²⁵Mg in Elliott's model with Majorana exchange and pairing: Casimir bounds

²⁵Mg is modelled as four protons and five neutrons in the sd shell, a finite basis of six oscillator orbitals, outside ¹⁶O. In MeV,
H = −0.02 Q·Q − 0.2 M − 0.4 P,
where Q = Σ √(16π/5) r²Y₂ is Elliott's quadrupole operator within the shell (oscillator length 1), M sums the exchange of positions over all pairs, and P is isovector pairing, which has the eigenvalue 6 on one fully coherent L = S = 0 pair. Bound the ground-state energy E.

After allowing for any numerical error, bounds are rounded outwards (lower ones down, upper ones up). Gaps come from the printed numbers.

E is at least the sum of the terms' separate minima, which group theory bounds. Q·Q = 4C − 3L(L + 1) ≤ 4C, with the SU(3) Casimir C = λ² + μ² + λμ + 3λ + 3μ. The orbital symmetry is a Young diagram of 9 boxes, with at most four columns (for the four spin–isospin states). Its greatest C comes from giving its rows to orbitals (n_z, n_x, n_y) in an extreme order, with λ = Σ(n_z − n_x) and μ = Σ(n_x − n_y). For [4 4 1],
4·(2,0,0) + 4·(1,1,0) + (1,0,1) = (13, 4, 1), so (λ, μ) = (9, 3) and C = 153.
Another order gives 4·(2,0,0) + 4·(1,1,0) + (0,2,0) = (12, 6, 0), so (λ, μ) = (6, 6) and C = 144.
M is fixed by the diagram, as pairs in a row minus pairs in a column: 12 − 6 = 6.
The best eight of the 14 diagrams are:
diagram | quanta | (λ, μ) | C | M | −0.08 C − 0.2 M
[4 4 1] | (13, 4, 1) | (9, 3) | 153 | 6 | −13.44
[4 3 2] | 4·(2,0,0) + 3·(1,1,0) + 2·(1,0,1) = (13, 3, 2) | (10, 1) | 144 | 3 | −12.12
[4 3 1 1] | 4·(2,0,0) + 3·(1,1,0) + (1,0,1) + (0,2,0) = (12, 5, 1) | (7, 4) | 126 | 1 | −10.28
[4 2 2 1] | 4·(2,0,0) + 2·(1,1,0) + 2·(1,0,1) + (0,2,0) = (12, 4, 2) | (8, 2) | 114 | −1 | −8.92
[3 3 3] | 3·(2,0,0) + 3·(1,1,0) + 3·(1,0,1) = (12, 3, 3) | (9, 0) | 108 | 0 | −8.64
[3 3 2 1] | 3·(2,0,0) + 3·(1,1,0) + 2·(1,0,1) + (0,2,0) = (11, 5, 2) | (6, 3) | 90 | −3 | −6.6
[4 2 1 1 1] | 4·(2,0,0) + 2·(1,1,0) + (1,0,1) + (0,2,0) + (0,1,1) = (11, 5, 2) | (6, 3) | 90 | −4 | −6.4
[3 3 1 1 1] | 3·(2,0,0) + 3·(1,1,0) + (1,0,1) + (0,2,0) + (0,1,1) = (10, 6, 2) | (4, 4) | 72 | −6 | −4.56

The SO(5) quasi-spin Casimir gives P = (9 − v)(21 − v)/8 + [t(t + 1) − T(T + 1)]/2, when v nucleons of isospin t are unpaired. For T ≥ 1/2, its greatest values are 20 at (v, t, T) = (1, 1/2, 1/2), 37/2 at (1, 1/2, 3/2), 16 at (1, 1/2, 5/2), 15 at (3, 3/2, 1/2) and 27/2 at (3, 1/2, 1/2). Together, E ≥ −13.44 − 0.4·20 = −21.44 MeV.

The density-matrix conditions DQG (⟨O†O⟩ ≥ 0 for O quadratic in the nucleon operators) and T1, T2 (⟨O†O + OO†⟩ ≥ 0 for cubic O), averaged over isospin with ⟨T²⟩ ≥ 3/4, treat the terms together. The caps Q·Q ≤ 612, M ≤ 6 and P ≤ 20 can be added to them. Gaps to the best upper bound are shares of the quadrupole energy's cap, 12.24 MeV, and the relaxations' means are uncertified.
method | bound | gap | ⟨Q·Q⟩ | ⟨M⟩ | ⟨P⟩ | time
separate minima | ≥ −21.44 | 31% | – | – | – | –
DQG | ≥ −26.55 | 73% | 792.13 | 7.50 | 23.00 | 70 ms
DQG, caps | ≥ −21.44 | 31% | 612.00 | 6.00 | 20.00 | 70 ms
DQG, T1, T2 | ≥ −20.83 | 26% | 618.88 | 6.50 | 17.88 | 0.8 s
DQG, T1, T2, caps | ≥ −20.76 | 25% | 606.11 | 6.00 | 18.58 | 0.8 s
Hartree–Fock | ≤ −14.42 | – | 541.45 | 6.00 | 6.00 | 0.1 s
diagonalization | ≤ −17.66 | – | 526.50 | 5.09 | 15.28 | 4 s

The DQG optimum exceeds Q·Q's cap by 180.13, M's cap by 1.5 and P's cap by 3. Adding one cap alone raises its bound to −23.05 for Q·Q, −25.66 for M and −25.83 for P. With T1 and T2, the optimum exceeds Q·Q's cap by 6.88 and M's cap by 0.5. In the best trial state, the terms fall short of their caps by 0.02·(612 − 526.50) ≈ 1.71 MeV (Q·Q), 0.2·(6 − 5.09) ≈ 0.18 MeV (M) and 0.4·(20 − 15.28) ≈ 1.89 MeV (P). In all, −20.76 ≤ E ≤ −17.66 MeV, with the lower bound from the row for DQG, T1, T2 and caps, whose own certificate isn't printed. Since no other term can pass its cap, the ground state has ⟨Q·Q⟩ ≥ (17.66 − 0.2·6 − 0.4·20)/0.02 ≥ 423.